Quantum bond vibrations in a C₁₀H₁₀ skeleton with one five-membered ring

In a Su–Schrieffer–Heeger model without Coulomb terms, 10 π electrons in all, each of spin ½, move on 10 carbon atoms, bonded along 1–2–3–4–5–6–7–8–9–10, 5–9. The one-electron matrix h has −t on each of the 10 bonds, and each t is the coordinate of its own untruncated oscillator, with the potential (t − 1)²/κ and the quantum ω. In units of an unstrained bond's hopping, κ = 0.5 and ω = 0.1. Enclose the ground energy E, counted from the free oscillators' zero-point energy.

Bounds are rounded outwards (lower ones down, upper ones up), and both terms of a bond's energy are rounded so as to lower it. The tables' gaps come from the printed numbers.

At t = 1, det(x + h) = (x − 1)²(x⁸ + 2x⁷ − 7x⁶ − 16x⁵ + 8x⁴ + 30x³ + 10x² − 4x − 1). The occupied Hückel levels are −2.255, −1.638, −1.000, −1.000, −0.340, which before rounding give −12.465. A Lewis structure that doubles 1–2, 3–4, 5–6, 7–8, 9–10, at t = 1.5, gives E ≤ −5·2.5 = −12.5.

At any geometry the electrons' energy is at least −tr|X|, with X = h − μ, and tr|X| ≤ tr(A + XA⁻¹X)/2 for every matrix A > 0. That is quadratic in the t's, so H lies above a set of softened harmonic oscillators. For μ = 0 and a diagonal A, each atom adds −A/2. A bond gains −ct², with c the mean of 1/A on its two atoms, and its ground energy is −c/(1 − κc) + (ω/2)(√(1 − κc) − 1).
A = 1.9, as in McClelland's bound, gives E ≥ −10·0.95 − 10(0.7143 + 0.0071) = −16.714. Better, take A = 1.4 on the two atoms with one bond, 1.9 on the six atoms with two bonds and 2.3 on the two atoms with three bonds:
one bond of type 1–2: c = 165/266, 1 − κc = 367/532, energy −0.8992 − 0.0085
one bond of type 1–3: c = 185/322, 1 − κc = 459/644, energy −0.8062 − 0.0078
four bonds of type 2–2: c = 10/19, 1 − κc = 14/19, energy −0.7143 − 0.0071
three bonds of type 2–3: c = 210/437, 1 − κc = 332/437, energy −0.6326 − 0.0065
one bond of type 3–3: c = 10/23, 1 − κc = 18/23, energy −0.5556 − 0.0058
So E ≥ −(2·1.4 + 6·1.9 + 2·2.3)/2 − 1·0.9077 − 1·0.814 − 4·0.7214 − 3·0.6391 − 1·0.5614 = −16.486.

From above, relaxing the bonds to t = 1 + κp, with p the bond order, moves the levels to −2.89, −2.18, −1.38, −1.34, −0.57, at an elastic cost of 2.136. From the unrounded levels, that determinant gives E ≤ −14.562, and mixing in states with one phonon and one electron–hole pair gives E ≤ −14.586 (20 ms). The unrounded levels' HOMO–LUMO gap goes from 0.545 to 0.936. The tables give upper minus lower bound relative to the upper bound's gain over Hückel, here 2.121. The choice A = |X|, with μ at the Fermi level, makes the inequality exact at one geometry. At the relaxed one its diagonal is 1.31, 1.82, 1.67, 1.69, 1.96, 1.63, 1.74, 1.61, 2.08, 1.19. The first two rows are worked above, and each later bound is a separate certificate with a full matrix A.
A | E ≥ | gap
a number | −16.714 | 100%
by number of bonds | −16.486 | 90%
|X| with every t ≈ 1.31 | −14.900 | 15%
|X| at the relaxed geometry | −14.684 | 4.6%
optimized (20 ms) | −14.682 | 4.5%

At the relaxed geometry the comparison potential touches the true one and is convex, so for classical nuclei that geometry is the global minimum (to 10⁻⁶ in energy). The optimized A leaves frequencies of 0.64, 0.67, 0.68, 0.71, 0.74, 0.79, 0.83, 0.84, 0.86, 0.88 times ω. Against the determinant it loses 0.120, 1.6% of that in the potential's minimum and 98.4% in zero-point energy, while the phonon admixture gains 0.024. Uncertified:
bonds | Hückel p | relaxed t | mean t in the lower bound
1–2 | 0.86 | 1.45 | 1.45
2–3 | 0.49 | 1.21 | 1.21
3–4 | 0.77 | 1.41 | 1.40
4–5 | 0.49 | 1.22 | 1.22
5–6 | 0.67 | 1.37 | 1.36
5–9 | 0.39 | 1.18 | 1.18
6–7 | 0.56 | 1.25 | 1.26
7–8 | 0.75 | 1.40 | 1.39
8–9 | 0.47 | 1.20 | 1.21
9–10 | 0.77 | 1.41 | 1.41

one change | range of relaxed t | E ≥, relaxed A | E ≥, optimized A | E ≤ | gap
ω = 0.03 | as above | −14.599 | −14.599 | −14.569 | 1.4%
ω = 0.3 | as above | −14.928 | −14.910 | −14.627 | 13%
ω = 0.5 | as above | −15.171 | −15.127 | −14.663 | 21%
ω = 1 | as above | −15.779 | −15.631 | −14.735 | 39%
κ = 0.1 | 1.04 to 1.09 | −12.909 | −12.908 | −12.884 | 5.7%
κ = 0.2 | 1.08 to 1.18 | −13.352 | −13.351 | −13.306 | 5.4%
κ = 0.3 | 1.11 to 1.27 | −13.795 | −13.794 | −13.730 | 5.1%
κ = 1.2 | 1.36 to 2.13 | −17.844 | −17.840 | −17.669 | 3.3%
κ = 1.5 | 1.42 to 2.43 | −19.225 | −19.221 | −19.030 | 2.9%